Sums of squares for a spin-½ chain with XX, ZZ and Z terms

Each site n ∈ ℤ has a spin ½, with Pauli matrices Xₙ, Yₙ, Zₙ, and

H = Σₙ [XₙXₙ₊₁ − ZₙZₙ₊₁ − 0.25 Zₙ].

Bound the ground-state energy per site, e, by writing H as a constant plus squares.

Bounds are rounded outwards (lower ones down, upper ones up), but values after ≈ are rounded to the nearest. Gaps come from the printed numbers.

Term by term, e ≥ −2.25. Anticommuting terms do better: (X₁X₂ − Z₂Z₃)² = 2, which leaves −0.25Z₁, so e ≥ −0.25 − √2 ≥ −1.665.

A square A†A has a nonnegative mean, and a Pauli string's lies in [−1, 1]. Write ≃ for equality once summed over translates.
A = 12 − 4Z₂ − 7Z₁Z₂ + 7X₂X₃ has A†A = 258 + 56Z₁ − 96Z₂ − 168Z₁Z₂ + 168X₂X₃ ≃ 258 − 40Z₁ + 168X₁X₂ − 168Z₁Z₂.
The summand of H is then ≃ (1/168) A†A − 43/28 − (1/84) Z₁, so e ≥ −43/28 − 1/84 = −65/42 ≈ −1.5476.

A better choice:
B = 6 − 2Z₂ + 3X₁X₂ + X₂X₃ − 3Z₂Z₃ has B†B = 59 − 24Z₂ + 12Z₃ + 36X₁X₂ + 12X₂X₃ + 6Y₂Y₃ − 36Z₂Z₃ + 6X₁X₃ ≃ 59 − 12Z₁ + 48X₁X₂ + 6Y₁Y₂ − 36Z₁Z₂ + 6X₁X₃.
C = 5X₁X₂ + 4Y₁Y₂ − 4X₂X₃ − 5Z₂Z₃ + 4Z₁Z₃ has C†C = 98 − 80Z₁Z₂ − 40Y₂Y₃ − 40X₁X₃ ≃ 98 − 40Y₁Y₂ − 80Z₁Z₂ − 40X₁X₃.
The summand of H is then ≃ (1/48) B†B + (1/320) C†C − 737/480, so e ≥ −737/480 ≈ −1.5354.

Matrix-product states of bond dimension χ give e ≤ −1.4501 (χ = 2) and −1.4547 (χ = 4 to 32). From its unrounded means, the best has ⟨B†B⟩ = 2.2966 and ⟨C†C⟩ = 10.5. With their weights these contribute 0.0478 + 0.0328 = 0.0806, which up to rounding is its excess over −737/480. The best product state found has −1.2500, which puts the correlation energy at about 0.2047. Gaps to −1.4547 below are fractions of that.

A semidefinite program finds the best squares built from all strings, of limited length, in a window of sites, with leftover terms of H bounded by their size:

most factors | most sites spanned | window | strings | e ≥ | gap | time
1 | 1 | 4 | 13 | −2.022 | 277% | 0.02 s
1 | 1 | 12 | 37 | −2.020 | 276% | 0.03 s
2 | 2 | 4 | 40 | −1.507 | 26% | 0.03 s
2 | 2 | 10 | 112 | −1.4589 | 2.1% | 0.2 s
2 | 3 | 6 | 100 | −1.4646 | 4.8% | 0.1 s
3 | 3 | 4 | 112 | −1.507 | 26% | 0.06 s
3 | 3 | 6 | 208 | −1.4642 | 4.6% | 0.4 s
2 | 3 | 10 | 184 | −1.4563 | 0.78% | 0.5 s
3 | 3 | 8 | 304 | −1.4572 | 1.2% | 3 s
3 | 4 | 6 | 397 | −1.4642 | 4.6% | 2 s

So −1.4563 ≤ e ≤ −1.4547. The lower bound comes from the row (2, 3, 10), by a separate certificate that is not printed. The row (2, 3, 10) falls from −1.4563 to −1.4616 when the squares may not use Xₙ anywhere, −1.4614 without Yₙ, −1.4581 without ZₙXₙ₊₁, −1.4581 without XₙZₙ₊₁, −1.4566 without YₙZₙ₊₁, −1.4566 without ZₙYₙ₊₁, −1.4565 without ZₙZₙ₊₁ and −1.4564 without the identity. Other strings, which it uses no more than these, were not tested.

uncertified mean | best row's optimum | trial state
XₙXₙ₊₁ | −0.429 | −0.420
ZₙZₙ₊₁ | 0.825 | 0.830
Zₙ | 0.808 | 0.819
YₙYₙ₊₁ | 0.344 | 0.341
XₙXₙ₊₂ | 0.198 | 0.187